Two qubits with YY coupling, and one mode with transverse coupling

With Pauli matrices X, Y, Z and an untruncated oscillator a, in units of a's quantum,
H = 1.5(Z₁ + Z₂) − 0.25Y₁Y₂ + a†a + 0.6(X₁ − X₂)(a + a†).
Bound the ground energy E from below, by sums of squares and by constraints on the ground state's moments.

Bounds are rounded outwards (lower ones down, upper ones up). Gaps and percentages come from the printed numbers, unless stated otherwise.

H is real and commutes with Z₁Z₂(−1)^(a†a) and the relabelling (2 → 1, 1 → 2, a → −a). A Ritz state with up to 10 quanta gives E ≤ −3.24934134, which is S ≈ 0.239 below the uncoupled level at −3.010. Dropping the square A†A with A = 0.6(X₁ − X₂) + a leaves −0.72 + 1.5(Z₁ + Z₂) + 0.72X₁X₂ − 0.25Y₁Y₂, so E ≥ −3.8730, a gap of 2.6 S.

Any other squares A†A may be dropped too, if what remains acts on the qubits alone. Letting A combine a, a† and qubit operators of the same symmetry gives −3.2682, closing 97% of that gap. Further terms in A, the best pair first, with the runners-up in brackets:
X₁X₂a and X₁X₂a†: −3.25009, 99.9% closed (in their place, the pair with Z₁Z₂a would reach about −3.25287 and that with Y₁Y₂a −3.25495).

Pruned and rounded, such a certificate is H = R + Σ Qᵢⱼvᵢ†vⱼ, with Q positive semidefinite and given by its lower triangle:
v = (X₁ − X₂, i(Y₁ − Y₂), a, a†),
Q = [0.44; −0.4, 0.4; 0.39, −0.24, 0.82; 0.21, −0.24, 0, 0.18].
Expanding reproduces H's terms with oscillators, here up to adjoints and relabelling:
X₁a: 0.39 + 0.21 = 0.6
a†a: 0.82 + 0.18 = 1
iY₁a: 0.24 − 0.24 = 0
What remains is R = −1.86 + 0.7(Z₁ + Z₂) + 0.88X₁X₂ + 0.55Y₁Y₂, whose lowest eigenvalue gives E ≥ −3.299. This short version closes 92% of the first gap.

Allowing every A that is linear in the oscillator is the same as minimizing ⟨H⟩ over moments of degree 2 with all ⟨A†A⟩ ≥ 0, and gives −3.249432. An eigenstate also has ⟨[H, O]⟩ = 0, which that optimum violates. For example, with shares from unrounded bounds:
[H, X₁a] = −0.6 + 0.6X₁X₂ − X₁a + 3iY₁a + 0.5iZ₁Y₂a has the mean 6.6e-4. Imposed alone, it closes under 1% of what is left.
[H, iY₁Z₂a] = −0.6(Y₁Y₂ + Z₁Z₂) + 0.5X₂a + 3X₁Z₂a − iY₁Z₂a − 1.2(Y₁Y₂a² + Y₁Y₂a†a + Z₁Z₂a² + Z₁Z₂a†a) has the mean 6.8e-4. Imposed alone, it closes under 1% of what is left.
A ground state has ⟨O†[H, O]⟩ ≥ 0 as well, since O cannot lower its energy. One case limits the fourth moment:
O = a²: ⟨1.2(X₁a†²a − X₂a†²a) + 2a†²a²⟩ ≤ 0.

In the table O runs over the products whose commutator fits the degree, and ⟨Oᵢ†[H, Oⱼ]⟩ is a positive matrix. A row keeps the bound from a subset of its constraints if that came out higher.
constraints | moments | lower bound | gap/S | time
degree 2: squares | 19 | −3.249432 | 3.8e-4 | 10 ms
and [H, O] | 19 | −3.249385 | 1.8e-4 | 20 ms
and O†[H, O] | 19 | −3.249385 | 1.8e-4 | 40 ms
degree 4: squares alone | 44 | −3.249432 | 3.8e-4 | 30 ms
and O†[H, O] for O = a² | 44 | −3.249356 | 6.1e-5 | 30 ms
and [H, O] | 44 | −3.2493458 | 1.9e-5 | 30 ms
and O†[H, O] | 44 | −3.24934139* | 2.1e-7 | 90 ms
*Proved, but the solver was too inaccurate to tell whether these constraints give more.
Squares of degree 4 alone gain nothing, as their quartic terms cannot cancel. The solver's residuals are bounded with the ground state's ‖aᵏψ‖ ≤ 1.2ᵏ, which follows from taking those powers for O. Maximizing ⟨H⟩ under the last row's constraints gives E ≤ −3.2493413 with no trial state.

With ⟨H⟩ held below the Ritz bound, the sixth row encloses these moments of the equal mixture of ground states:
moment | first row's optimum (uncertified) | proved
⟨Z₁⟩ | −0.913 | [−0.9134, −0.9133]
⟨Y₁Y₂⟩ | 0.088 | [0.0876, 0.0877]
⟨X₁a⟩ | −0.270 | [−0.2697, −0.2695]
⟨a²⟩ | 0.324 | [0.3234, 0.3236]
⟨a†a⟩ | 0.160 | [0.1596, 0.1598]